Sturmian bounds for BeH₄⁷⁺ as a piece of the body-centred cubic lattice

Nuclei 1–5, of charges 1, 1, 4, 1, 1, are fixed at (0,0,1), (0,2,1), (1,1,0), (1,1,2) and (2,2,1), in units of 1.2/√3. An electron in ℝ³, at distances r₁, …, r₅ from them, has H = −½Δ − 1/r₁ − 1/r₂ − 4/r₃ − 1/r₄ − 1/r₅ in atomic units. We enclose its ground energy E.

Bounds are rounded outwards (lower ones down, upper ones up), and the ratios Mv/v up for E's lower bound and down for its upper one. Gaps and percentages of −E come from the printed bounds.

The point group Cs makes the sites within {1,5} equivalent. The table gives the distances Rᵢⱼ, the potential of the other charges Zⱼ, and ⟨H⟩ (rounded up) in each nucleus's own 1s orbital. Distances, overlaps and matrices are shown rounded, but used unrounded.
site | to 1 | to 2 | to 3 | to 4 | to 5 | Σ Zⱼ/Rᵢⱼ | 1s energy
1 | 0 | 1.39 | 1.2 | 1.2 | 1.96 | 5.40 | −4.92
2 | 1.39 | 0 | 1.2 | 1.2 | 1.39 | 5.61 | −5.06
3 | 1.2 | 1.2 | 0 | 1.39 | 1.2 | 3.22 | −11.2
4 | 1.2 | 1.2 | 1.39 | 0 | 1.2 | 5.39 | −4.95
Site 3 gives E ≤ −11.2, and merging all 8 units of charge gives E ≥ −32.

In the inner product of −½Δ + k²/2, k/rᵢ = Σₙ Pᵢₙ/n, where Pᵢₙ projects on the n² Sturmians of shell n about site i (hydrogen orbitals, all with exponent k). So H ≥ −k²/2 exactly when K = Σ ZᵢPᵢₙ/n is at most k (Birman–Schwinger). Past shell N, replacing 1/n by 1/(N+1) raises K and gives a lower bound on E, while replacing it by 0 gives an upper bound. As Σₙ Pᵢₙ = 1, either leaves a finite matrix.

For N = 1, K ≤ 4 + ½Σ ZᵢPᵢ₁, and that sum's nonzero eigenvalues are those of Mᵢⱼ = S(Rᵢⱼ)Zⱼ, with the overlap S(R) = (1+kR)e^(−kR). For a positive v, the top one lies between the least and greatest (Mv)ᵢ/vᵢ (Collatz–Wielandt). At k = 6.1, S(1.2) = 0.0055, S(1.39) = 0.0020 and the rest are under 0.0005. With v = 1 the greatest ratio is 4.019. So K ≤ 4 + 4.019/2 ≤ 6.1, and E ≥ −18.605.
For the upper bound, K ≥ Σ ZᵢPᵢ₁. At k = 3.95, S(1.2) = 0.050, S(1.39) = 0.027 and S(1.96) = 0.0038. With v = 1 on {3} alone the least ratio is 4.000. So K reaches 4.000 ≥ 3.95, and E ≤ −7.80125.

More shells, with k tuned, give these bounds in interval arithmetic. Only functions invariant under Cs are needed, as the ground state is positive.
N | functions | tail 8/(N+1) | lower | upper | gap/(−E) | time
1 | 4 | 4 | −18.1 | −8.0 | 90% | 20 ms
2 | 17 | 8/3 | −14.3 | −8.3 | 54% | 10 ms
3 | 44 | 2 | −12.7 | −9.2 | 31% | 20 ms
4 | 90 | 8/5 | −12.0 | −10.1 | 17% | 30 ms
6 | 259 | 8/7 | −11.53 | −10.83 | 6.3% | 0.1 s
8 | 564 | 8/9 | −11.39 | −11.04 | 3.1% | 0.2 s
12 | 1742 | 8/13 | −11.31 | −11.17 | 1.3% | 2.7 s
From N = 8 to 12 the gap falls like N^−2.3. At N = 12 the printed upper bound still doesn't beat site 3's single orbital, −11.2. An uncertified Ritz calculation in 269 Gaussians gives −11.25.

A cut only misprices the weight beyond it. Here, uncertified, are the N = 12 trial state's weights ⟨Pᵢₙ⟩ in percent, the Gaussians' ⟨1/rᵢ⟩ = −∂E/∂Zᵢ, and the same derivative of the N = 2 lower bound.
site | n=1 | 2 | 3 | 4 | 5 | 6 | 7 | n>7 | ⟨1/rᵢ⟩ | at N=2
1 | 0.3 | 3.0 | 14.8 | 27.4 | 18.1 | 8.8 | 6.3 | 21.3 | 0.846 | 1.77
2 | 0.3 | 3.3 | 15.3 | 27.3 | 17.4 | 8.8 | 6.3 | 21.3 | 0.853 | 1.77
3 | 96.0 | 3.9 | 0.1 | <0.1 | <0.1 | <0.1 | <0.1 | <0.1 | 3.97 | 5.31
4 | 0.1 | 1.3 | 8.2 | 21.4 | 22.5 | 11.2 | 8.1 | 27.2 | 0.739 | 1.77
So ⟨−½Δ⟩ ≈ −11.25 + 2×0.846 + 0.853 + 4×3.97 + 0.739 ≈ 7.9. Cutting only some sites from 8 shells to 2 drops the lower bound from −11.39 to −12.61 for {1,5} (11% of −E), −12.05 for {4} (5.9%), −11.96 for {2} (5.1%) and −11.39 for {3} (the same to these digits).

Taking one nucleus away, with the others fixed, releases its repulsion less the rise in E:
removed | N | new E | repulsion lost | net energy released
1 | 11 | [−10.47, −10.33] | [5.39, 5.40] | [4.41, 4.70]
2 | 13 | [−10.440, −10.351] | [5.61, 5.62] | [4.65, 4.89]
3 | 11 | [−3.0403, −3.0374] | [12.88, 12.89] | [4.60, 4.77]
4 | 11 | [−10.57, −10.44] | [5.38, 5.39] | [4.51, 4.79]
These bounds don't decide whether losing 1, 2, 3 or 4 releases most.